Ground-state bootstrap of a soft mode with three components

On the whole of ℝ³, with ħ = 1, H = ½(p_x² + p_y² + p_z²) + V and
  V = −(x² + y² + z²) + 0.5(x² + y² + z²)² + 0.5(x²y² + x²z² + y²z²) − 0.5x.
Bound the ground energy E₀ on both sides.

Bounds, including derived ones, are rounded outwards (lower ones down, upper ones up). Widths, growth factors and percentages come from the printed numbers, and keep two significant digits.

Expanded, V = 0.5x⁴ + 1.5x²y² + 1.5x²z² + 0.5y⁴ + 1.5y²z² + 0.5z⁴ − x² − y² − z² − 0.5x. The ground state is invariant under z → −z, y → −y and (y, z) → (z, y). The partial derivatives of V are
  V_x = 2x³ + 3xy² + 3xz² − 2x − 0.5
  V_y = 3x²y + 2y³ + 3yz² − 2y
  V_z = 3x²z + 3y²z + 2z³ − 2z
Stationarity, ⟨[H, O]⟩ = 0, gives
  O = xp_x: ⟨p_x²⟩ = 2⟨x⁴⟩ + 3⟨x²y²⟩ + 3⟨x²z²⟩ − 2⟨x²⟩ − 0.5⟨x⟩
  O = yp_y: ⟨p_y²⟩ = 3⟨x²y²⟩ + 2⟨y⁴⟩ + 3⟨y²z²⟩ − 2⟨y²⟩
  O = p_x: 2⟨x³⟩ + 3⟨xy²⟩ + 3⟨xz²⟩ − 2⟨x⟩ − 0.5 = 0
So E₀ = ⟨ε⟩, with ε = 1.5x⁴ + 4.5x²y² + 4.5x²z² + 1.5y⁴ + 4.5y²z² + 1.5z⁴ − 2x² − 2y² − 2z² − 0.75x.

Every state has ⟨O†O⟩ ≥ 0, and the ground state also has ⟨O†[H, O]⟩ ≥ 0, as O cannot lower its energy. For O = ∂_x + W, with a polynomial W, these are ⟨P⟩ ≥ 0 and ⟨N⟩ ≥ 0, where
  P = xV_x + W² − W_x, N = ½V_xx − 2WV_x + 0.5|∇W|², and likewise in the other variables.

From below:
  O = ∂_x − 0.5 + x + 0.2x² + 0.2y² + 0.2z²: P₁ = 2.04x⁴ + 3.08x²y² + 3.08x²z² + 0.04y⁴ + 0.08y²z² + 0.04z⁴ + 0.4x³ + 0.4xy² + 0.4xz² − 1.2x² − 0.2y² − 0.2z² − 1.9x − 0.75
  O = ∂_y + y + 0.1xy: P₂ = 3.01x²y² + 2y⁴ + 3y²z² + 0.2xy² − y² − 0.1x − 1
  O = ∂_z + z + 0.1xz: P₃ = 3.01x²z² + 3y²z² + 2z⁴ + 0.2xz² − z² − 0.1x − 1
  ε − 0.5P₁ − 0.5P₂ − 0.5P₃ = 0.48x⁴ + 1.455x²y² + 1.455x²z² + 0.48y⁴ + 1.46y²z² + 0.48z⁴ − 0.2x³ − 0.3xy² − 0.3xz² − 1.4x² − 1.4y² − 1.4z² + 0.3x + 1.375
This equals 0.3 + 0.514y²z² + Σ vᵀGv, where the positive pivots of G's Gaussian elimination show that it is a sum of squares:
  v = (z², y², x², x, 1), G = [0.48, 0.473, 0.4755, −0.1004, −0.7075; 0.473, 0.48, 0.4755, −0.1004, −0.7075; 0.4755, 0.4755, 0.48, −0.1, −0.712; −0.1004, −0.1004, −0.1, 0.024, 0.15; −0.7075, −0.7075, −0.712, 0.15, 1.075], pivots ≈ 0.48, 0.014, 0.0055, 0.0028, 0.018
  v = (xy, y), G = [0.504, −0.0496; −0.0496, 0.015], pivots ≈ 0.50, 0.010
  v = (xz, z), G = [0.504, −0.0496; −0.0496, 0.015], pivots ≈ 0.50, 0.010
Hence E₀ ≥ 0.3.

From above:
  O = ∂_x + 2.4x: N₄ = −9.6x⁴ − 14.4x²y² − 14.4x²z² + 12.6x² + 1.5y² + 1.5z² + 2.4x + 1.88
  O = ∂_y + 2.1y: N₅ = −12.6x²y² − 8.4y⁴ − 12.6y²z² + 1.5x² + 11.4y² + 1.5z² + 1.205
  O = ∂_z + 2.1z: N₆ = −12.6x²z² − 12.6y²z² − 8.4z⁴ + 1.5x² + 1.5y² + 11.4z² + 1.205
  −ε − 0.19N₄ − 0.21N₅ − 0.21N₆ − 0.17V_x = 0.324x⁴ + 0.882x²y² + 0.882x²z² + 0.264y⁴ + 0.792y²z² + 0.264z⁴ − 0.34x³ − 0.51xy² − 0.51xz² − 1.024x² − 0.994y² − 0.994z² + 0.634x − 0.7783
This equals −1.8 + 0.27y²z² + Σ vᵀGv:
  v = (z², y², x², x, 1), G = [0.264, 0.261, 0.286, −0.162, −0.514; 0.261, 0.264, 0.286, −0.162, −0.514; 0.286, 0.286, 0.324, −0.17, −0.57; −0.162, −0.162, −0.17, 0.116, 0.317; −0.514, −0.514, −0.57, 0.317, 1.0217], pivots ≈ 0.26, 0.0060, 0.012, 0.013, 0.0052
  v = (xy, y), G = [0.31, −0.093; −0.093, 0.034], pivots ≈ 0.31, 0.0061
  v = (xz, z), G = [0.31, −0.093; −0.093, 0.034], pivots ≈ 0.31, 0.0061
Hence E₀ ≤ 1.8.

Give weight 1 to x, y and z and weight 2 to each momentum. Both conditions, for all O up to a total weight, and stationarity, for products of two such O, form a semidefinite program in the moments. Its least and greatest ⟨H⟩ bound E₀, and its duals are checked exactly. The width between the bounds is relative to the zero-point energy, E₀ − min V ≈ 2.01.

constraints | free moments | lower | upper | width | seconds
⟨V⟩ with position moments only | 9 | −1.0281 | none | — | 0.02
weight 2, without ⟨O†[H, O]⟩ ≥ 0 | 8 | 0.34 | none | — | 0.03
weight 2 (13 operators) | 11 | 0.34 | 1.71 | 0.68 | 0.04
weight 3 (32 operators) | 28 | 0.972 | 1.12 | 0.074 | 0.2
weight 4 (71 operators) | 52 | 0.98479 | 0.9885 | 0.0018 | 0.6
weight 5 (140 operators) | 97 | 0.98490439 | 0.9849130 | 4.3×10⁻⁶ | 3
weight 6 (259 operators) | 158 | 0.98490481 | 0.98490491 | 5.0×10⁻⁸ | 27

Trial states give E₀ ≤ 1.031 (Hartree product) and E₀ ≤ 0.98490483 (24 oscillator states a variable). The bootstrap's upper bound passes the first at weight 4.

With constraints left out at weight 4, each bound's distance from the opposite end of the best interval, [0.98490481, 0.98490483], grows by the factor in brackets:

restriction | lower | upper
no product of two momenta | 0.98418 (×6.3) | 0.9899 (×1.4)
⟨O†[H, O]⟩ ≥ 0 only to weight 3, stationarity kept | 0.973 (×100) | 1.12 (×38)
⟨O†O⟩ only to weight 3 | 0.9768 (×71) | 1.036 (×14)
no O of weight 4 acts on x | 0.9801 (×42) | 1.065 (×22)
no O of weight 4 acts on y or z | 0.9757 (×80) | 1.11 (×35)

The same constraints bound other means. The further columns are uncertified.

mean of | certified at weight 4 | a loose optimum at weight 2, without ⟨O†[H, O]⟩ ≥ 0 | Hartree product state
x | [0.2663, 0.2705] | 0.13 | 0.25
x² | [0.4226, 0.4259] | 0.50 | 0.40
y² | [0.3582, 0.3609] | 0.50 | 0.35
x²y² | [0.1298, 0.1314] | 0.0080 | 0.14
y²z² | [0.1123, 0.1147] | 0 within 10⁻⁴ | 0.12
x⁴ | [0.4727, 0.4782] | 0.77 | 0.42
p_x² | [0.7506, 0.7543] | 0.51 | 0.76

The covariance of x² and y² is in [−0.0240, −0.0199], so they are anticorrelated. O = y − 0.06xy − 0.08x²y − 0.05y³ − 0.08yz² has zero mean, ⟨O[H, O]⟩ ≤ 0.3858 and ⟨O²⟩ ≥ 0.2806, so E₁ − E₀ ≤ 1.375 (diagonalization gives 1.362). A Gaussian with variances 0.33, 0.34 and 0.34, centred at (0.24, 0, 0), gives E₀ ≤ 1.0641, above the best upper bound by 3.9% of the zero-point energy.